How much charge puts FeH²⁶⁺'s 1sσ level at −312.5?

An electron in ℝ³ has H = −½Δ − λ(26/r_A + 1/r_B) in atomic units, with A and B fixed 0.06 apart. 1sσ is the lowest level with axial angular momentum 0. We enclose the coupling λ at which its energy is −312.5.

Bounds are rounded outwards (lower ones down, upper ones up), and the denominator ⟨P·WP⟩ is rounded down. Gaps come from the printed bounds.

Put ξ = (r_A+r_B)/0.06, η = (r_B−r_A)/0.06 and ψ = e^(−0.75ξ)P(ξ,η). Times 2r_Ar_B, the equation becomes LP = λWP, with W = 1.62ξ + 1.5η ≥ 0.12 and
LP = −(ξ²−1)(P_ξξ − 1.5P_ξ) − 2ξ(P_ξ − 0.75P) − (1−η²)(P_ηη − 0.5625P) + 2ηP_η.
L is symmetric for the weight e^(−1.5ξ), under which ξ and η are independent, with ⟨ξ⟩ = 5/3, ⟨ξ²⟩ = 29/9, ⟨η²⟩ = 1/3, ⟨η⁴⟩ = 1/5, ⟨η⁶⟩ = 1/7, ⟨η⁸⟩ = 1/9 and ⟨η¹⁰⟩ = 1/11.

λ is the lowest eigenvalue of this problem, and Temple's bound needs a floor ρ under the second. The values of 1/λ are the eigenvalues of the attraction relative to −½Δ + 312.5. For one charge Z they are (1/25)Z times 1 (once), 1/2, 1/3, …, from hydrogen's levels at m = 0. By Weyl's inequality, the sum's second is at most A's second plus B's first. So 1/λ₂ ≤ (26/25)(1/2) + (1/25)(1), and ρ = 25/14 will do. Adding the two top ones already gives λ ≥ 25/27.

L acts as
L(1) = 0.5625 + 1.5ξ − 0.5625η²,
L(η) = 2.5625η + 1.5ξη − 0.5625η³,
L(η²) = −2 + 6.5625η² + 1.5ξη² − 0.5625η⁴,
L(η³) = −6η + 12.5625η³ + 1.5ξη³ − 0.5625η⁵,
so P = 29 + 21η + 8η² + 2η³ has LP = 0.3125 + 43.5ξ + 41.8125η + 31.5ξη + 36.1875η² + 12ξη² + 13.3125η³ + 3ξη³ − 4.5η⁴ − 1.125η⁵ and WP = 46.98ξ + 43.5η + 34.02ξη + 31.5η² + 12.96ξη² + 12η³ + 3.24ξη³ + 3η⁴.
Then ⟨P·LP⟩/⟨P·WP⟩ ≈ 3683.964/3918.120, the mean, is between 0.94023 and 0.94024, so λ ≤ 0.94024. The residual f = LP − 0.94WP is
0.3125 − 0.6612ξ + 0.9225η − 0.4788ξη + 6.5775η² − 0.1824ξη² + 2.0325η³ − 0.0456ξη³ − 7.32η⁴ − 1.125η⁵.
Averaged over η, f² is about 2.337 − 2.075ξ + 0.6097ξ², and its exact coefficients give ⟨f²⟩ ≤ 0.844. The variance is at most ⟨f²/W⟩/⟨P·WP⟩, and W ≥ 0.12 puts that under 0.844/(0.12×3918.120) ≤ 0.00180. Temple's bound, mean − variance/(ρ − mean), is λ ≥ 0.94023 − 0.00180/(25/14 − 0.94024) ≥ 0.9381.

Goerisch's device recovers what W ≥ 0.12 wastes: for any polynomial w, ⟨f²/W⟩ ≤ 2⟨fw⟩ − ⟨Ww²⟩ + ⟨(f−Ww)²⟩/0.12. From 7.04 at w = 0, the best w of degrees (0,1) in ξ and η gives 5.26 (λ ≥ 0.93864), (1,2) gives 3.39 (λ ≥ 0.93920), (1,4) gives 1.20 (λ ≥ 0.93986), (2,6) gives 0.742 (λ ≥ 0.94000) and (4,8) gives 0.585 (λ ≥ 0.94005).

At w = 0, dropping any term but the 29 from 29 + 21η + 8η² + 2η³ leaves only λ ≤ 1.06 without 21η, [0.263, 0.952] without 8η² and [0.903, 0.941] without 2η³.

Lehmann's method maximizes Temple's bound over all P of given degrees in ξ and η, still with ρ = 25/14. The small w has the same degrees as P, and the large w, which the gap refers to, one more in ξ and two more in η. Each row raises whichever degree turns out to help more.
degrees | λ ≥ (small w) | λ ≥ (large w) | λ ≤ | gap/λ | time
(0,0) | none | 0.522 | 1.065 | 58% | 2 ms
(0,1) | 0.670 | 0.913 | 0.950 | 3.9% | 3 ms
(0,2) | 0.9234 | 0.9381 | 0.9405 | 0.26% | 4 ms
(0,3) | 0.93912 | 0.94003 | 0.94022 | 0.020% | 6 ms
(1,3) | 0.939969 | 0.940131 | 0.940198 | 0.0071% | 20 ms
(1,4) | 0.940110 | 0.940173 | 0.940194 | 0.0022% | 30 ms
(2,4) | 0.9401748 | 0.9401879 | 0.9401929 | 0.00053% | 50 ms
(3,4) | 0.9401868 | 0.9401910 | 0.9401928 | 0.00019% | 0.1 s
(4,4) | 0.94018954 | 0.94019186 | 0.94019275 | 9.5×10⁻⁵% | 0.2 s

By scaling, charges 26 and 1 at the distance 0.06λ have the energy (−312.5)/λ². By the virial theorem, distance times energy falls as they part, so FeH²⁶⁺ at 0.06 has 1sσ below (−312.5)/0.940193 ≤ −332.3.